From DQ towards DQG, one inequality at a time: triplet GeC, (4e, 5o)

The bond length is set to 1.80 Å. H is the Coulomb Hamiltonian of 4 electrons in the 5 natural orbitals of a ³B₁ CASSCF/cc-pVDZ solution, with 17 inner orbitals (10 a₁, 1 a₂, 3 b₁, 3 b₂) kept full. This finite model is defined by its integrals in double precision, and its lower bounds say nothing about the continuum.

Orbitals (C2v labels; main atomic weights):
1 (b₂): π; C 2p 55%, Ge 4p 44%
2 (a₁): σ on C; C 2p 71%, C 2s 18%
3 (b₁): π; C 2p 76%, Ge 4p 23%
4 (b₂): π*; Ge 4p 55%, C 2p 45%
5 (b₁): π*; Ge 4p 72%, C 2p 24%

The determinant Φ with occupations |21100⟩ and unpaired spins up lies at −2113.0211 hartree. E is H's lowest triplet eigenvalue, in millihartree (mEh) from there, and −E will be called the correlation energy. Starting from the DQ lower bound, how much does each short violated inequality of type G buy?

Energy bounds are rounded outwards (lower ones down, upper ones up). The gaps and percentages that follow come from the printed numbers.

⟨H⟩ is linear in the one- and two-electron density matrices (the moments), so its minimum under conditions that every state obeys is a lower bound, here certified in interval arithmetic. The minimizing moments are called the optimum. With annihilators a, occupations n = a†a and their total N, ⟨B†B⟩ ≥ 0 for any linear combination B of monomials aa (D), a†a† (Q) or a†a (G). With S_z = S = 1, the sum rules are ⟨X(N↑ − 3)⟩ = ⟨X(N↓ − 1)⟩ = ⟨XS₊⟩ = 0 for X = 1 or a†a.

Full CI (12 ³B₁ functions) gives a state Ψ with the leading weights |21100⟩ 0.8938, |01120⟩ 0.0486, |11110⟩ 0.0360, |11011⟩ 0.0207, |01021⟩ 0.0004, |01102⟩ 0.0003 and occupations 1.844, 1.000, 0.979, 0.155, 0.022. Ψ proves E ≤ −50.151 and is numerically exact, so a lower bound's gap to that is its own slack. DQ gives E ≥ −121.6, a gap of 142% of the correlation energy, and DQG gives E ≥ −52.087 (3.9%, in 0.08 s). Each step below finds a few monomials that expose a violation in the last optimum, imposes the condition on all their combinations (a small block of its matrix), and minimizes again. Progress is given as a share of the way from DQ to DQG. Moments are uncertified, and those of the DQ optimum include the occupations 1.342, 1.000, 1.206, 0.243, 0.210.

Step 1. The optimum violates G on orbitals 2 [σ on C], 3 [π] and 5 [π*]. Take B₁ = a†₂↑a₃↓ and B₂ = a†₂↑a₅↓.
rounded mean of | Ψ | DQ
B₁†B₁ = (1−n₂↑)n₃↓ = n₃↓ − n₂↑n₃↓ | 0.000 | −0.001
B₂†B₂ = (1−n₂↑)n₅↓ = n₅↓ − n₂↑n₅↓ | 0.000 | −0.015
B₁†B₂ = (1 − n₂↑)a†₃↓a₅↓ | 0.000 | −0.085
The last column's −0.015 for B₂ is already impossible, and the cross term makes it worse. For B = B₁ + B₂, ⟨B†B⟩ = −0.001 − 0.015 − 2×0.085 = −0.186, against 0.000 in Ψ. Then E ≥ −120.7, up by 0.9, and 1.3% of the way.

Step 2. The optimum violates G on orbitals 1 [π] and 2 [σ on C]. For B = a†₂↑a₁↓, B†B = n₁↓(1−n₂↑) = n₁↓ − n₁↓n₂↑ has the rounded mean 0.000 in Ψ, but −0.073 in that optimum. Then E ≥ −117.1, up by 3.6, and 6.5% of the way.

Step 3. The optimum violates G on orbitals 1 [π], 2 [σ on C] and 4 [π*]. Take B₁ = a†₂↑a₁↓ and B₂ = a†₂↑a₄↓.
rounded mean of | Ψ | after step 2
B₁†B₁ = n₁↓(1−n₂↑) = n₁↓ − n₁↓n₂↑ | 0.000 | 0.000
B₂†B₂ = (1−n₂↑)n₄↓ = n₄↓ − n₂↑n₄↓ | 0.000 | −0.030
B₁†B₂ = (1 − n₂↑)a†₁↓a₄↓ | 0.000 | −0.096
The last column's −0.030 for B₂ is already impossible, and the cross term makes it worse. For B = B₁ + B₂, ⟨B†B⟩ = 0.000 − 0.030 − 2×0.096 = −0.222, against 0.000 in Ψ. Then E ≥ −110.5, up by 6.6, and 16% of the way.

Step 4. The optimum violates G on orbitals 1, 3 [π]. For B = a†₁↑a₃↓, B†B = (1−n₁↑)n₃↓ = n₃↓ − n₁↑n₃↓ has the rounded mean 0.000 in Ψ, but −0.063 in that optimum. Then E ≥ −110.4, up by 0.1, and 16% of the way.

Step 5. The optimum violates G on orbitals 1, 3 [π]. Take B₁ = a†₃↑a₁↓ and B₂ = a†₁↑a₃↓.
rounded mean of | Ψ | after step 4
B₁†B₁ = n₁↓(1−n₃↑) = n₁↓ − n₁↓n₃↑ | 0.007 | 0.020
B₂†B₂ = (1−n₁↑)n₃↓ = n₃↓ − n₁↑n₃↓ | 0.000 | 0.000
B₁†B₂ = a†₁↓a₃↑a†₁↑a₃↓ = −a†₁↑a†₁↓a₃↓a₃↑ | 0.000 | 0.066
In the last column B₂ has a mean square of about zero, which by Cauchy–Schwarz leaves no room for such a cross term. For B = B₁ − B₂, ⟨B†B⟩ = 0.020 + 0.000 − 2×0.066 = −0.112, against 0.007 in Ψ. Then E ≥ −110.0, up by 0.4, and 17% of the way.

Step 6. The optimum violates G on orbitals 2 [σ on C] and 3 [π]. Take B₁ = a†₂↑a₃↓ and B₂ = a†₃↑a₂↓.
rounded mean of | Ψ | after step 5
B₁†B₁ = (1−n₂↑)n₃↓ = n₃↓ − n₂↑n₃↓ | 0.000 | 0.022
B₂†B₂ = n₂↓(1−n₃↑) = n₂↓ − n₂↓n₃↑ | 0.000 | 0.010
B₁†B₂ = a†₃↓a₂↑a†₃↑a₂↓ = −a†₃↑a†₃↓a₂↓a₂↑ | 0.000 | 0.065
In the last column the cross term's size exceeds the Cauchy–Schwarz limit √(0.022×0.010) = 0.015. For B = B₁ − B₂, ⟨B†B⟩ = 0.022 + 0.010 − 2×0.065 = −0.098, against 0.000 in Ψ. Then E ≥ −109.6, up by 0.4, and 17% of the way.

Step 7. The optimum violates G on orbitals 1 [π] and 2 [σ on C]. Take B₁ = a†₂↑a₁↓ and B₂ = a†₁↑a₂↓.
rounded mean of | Ψ | after step 6
B₁†B₁ = n₁↓(1−n₂↑) = n₁↓ − n₁↓n₂↑ | 0.000 | 0.009
B₂†B₂ = (1−n₁↑)n₂↓ = n₂↓ − n₁↑n₂↓ | 0.000 | 0.002
B₁†B₂ = a†₁↓a₂↑a†₁↑a₂↓ = −a†₁↑a†₁↓a₂↓a₂↑ | 0.000 | 0.071
In the last column the cross term's size exceeds the Cauchy–Schwarz limit √(0.009×0.002) = 0.004. For B = B₁ − B₂, ⟨B†B⟩ = 0.009 + 0.002 − 2×0.071 = −0.131, against 0.000 in Ψ. Then E ≥ −108.7, up by 0.9, and 19% of the way.

Step 8. The optimum violates G on orbitals 1, 3 [π] and 4, 5 [π*]. Take B₁ = a†₅↑a₃↑, B₂ = a†₄↓a₁↓ and B₃ = a†₁↑a₄↑.
rounded mean of | Ψ | after step 7
B₁†B₁ = n₃↑(1−n₅↑) = n₃↑ − n₃↑n₅↑ | 0.974 | 0.872
B₂†B₂ = n₁↓(1−n₄↓) = n₁↓ − n₁↓n₄↓ | 0.909 | 0.709
B₃†B₃ = (1−n₁↑)n₄↑ = n₄↑ − n₁↑n₄↑ | 0.064 | 0.102
B₁†B₂ = a†₃↑a₅↑a†₄↓a₁↓ = −a†₃↑a†₄↓a₅↑a₁↓ | 0.019 | 0.004
B₁†B₃ = a†₃↑a₅↑a†₁↑a₄↑ = a†₁↑a†₃↑a₅↑a₄↑ | −0.077 | −0.282
B₂†B₃ = a†₁↓a₄↓a†₁↑a₄↑ = a†₁↑a†₁↓a₄↓a₄↑ | −0.208 | −0.289
For B = B₁ + B₂ + 3B₃, the last column gives ⟨B†B⟩ = 0.872 + 0.709 + 9×0.102 + 2×0.004 − 6×0.282 − 6×0.289 = −0.919, against 0.787 in Ψ. Then E ≥ −104.7, up by 4.0, and 24% of the way.

Step 9. The optimum violates G on orbitals 1, 3 [π] and 4, 5 [π*]. Take B₁ = a†₅↓a₃↓, B₂ = a†₁↑a₄↑ and B₃ = a†₃↑a₅↑.
rounded mean of | Ψ | after step 8
B₁†B₁ = n₃↓(1−n₅↓) = n₃↓ − n₃↓n₅↓ | 0.005 | 0.549
B₂†B₂ = (1−n₁↑)n₄↑ = n₄↑ − n₁↑n₄↑ | 0.064 | 0.108
B₃†B₃ = (1−n₃↑)n₅↑ = n₅↑ − n₃↑n₅↑ | 0.020 | 0.085
B₁†B₂ = a†₃↓a₅↓a†₁↑a₄↑ = a†₁↑a†₃↓a₅↓a₄↑ | 0.000 | −0.242
B₁†B₃ = a†₃↓a₅↓a†₃↑a₅↑ = a†₃↑a†₃↓a₅↓a₅↑ | 0.000 | −0.186
B₂†B₃ = a†₄↑a₁↑a†₃↑a₅↑ = −a†₃↑a†₄↑a₅↑a₁↑ | 0.024 | −0.005
For B = B₁ + B₂ + B₃, the last column gives ⟨B†B⟩ = 0.549 + 0.108 + 0.085 − 2×0.242 − 2×0.186 − 2×0.005 = −0.124, against 0.137 in Ψ. Then E ≥ −103.7, up by 1.0, and 26% of the way.

Step 10. The optimum violates G on orbitals 3 [π] and 5 [π*]. Take B₁ = a†₃↑a₅↓ and B₂ = a†₃↑a₃↓.
rounded mean of | Ψ | after step 9
B₁†B₁ = (1−n₃↑)n₅↓ = n₅↓ − n₃↑n₅↓ | 0.001 | 0.014
B₂†B₂ = (1−n₃↑)n₃↓ = n₃↓ − n₃↑n₃↓ | 0.005 | 0.009
B₁†B₂ = (1 − n₃↑)a†₅↓a₃↓ | −0.002 | −0.065
In the last column the cross term's size exceeds the Cauchy–Schwarz limit √(0.014×0.009) = 0.011. For B = B₁ + B₂, ⟨B†B⟩ = 0.014 + 0.009 − 2×0.065 = −0.107, against 0.002 in Ψ. Then E ≥ −102.8, up by 0.9, and 27% of the way.

Some later steps, taken in the same way:
step | type | the block's lowest eigenvalue | E ≥ | of the way | gap over −E
15 | G | −0.027 | −100.3 | 31% | 100%
20 | G | −0.012 | −98.7 | 33% | 97%
30 | G | −0.0045 | −98.1 | 34% | 96%
40 | G | −0.00093 | −97.9 | 34% | 95%

At step 10, withdrawing the block of step 1, 2, 3, 4, 5, 6, 7, 8, 9 or 10 would cost 10.0, under 0.1, 6.9, under 0.1, 2.4, 1.5, 1.6, 5.7, 1.6 or 0.9 mEh. After step 40, the whole matrix still has an eigenvalue of −0.18 in G.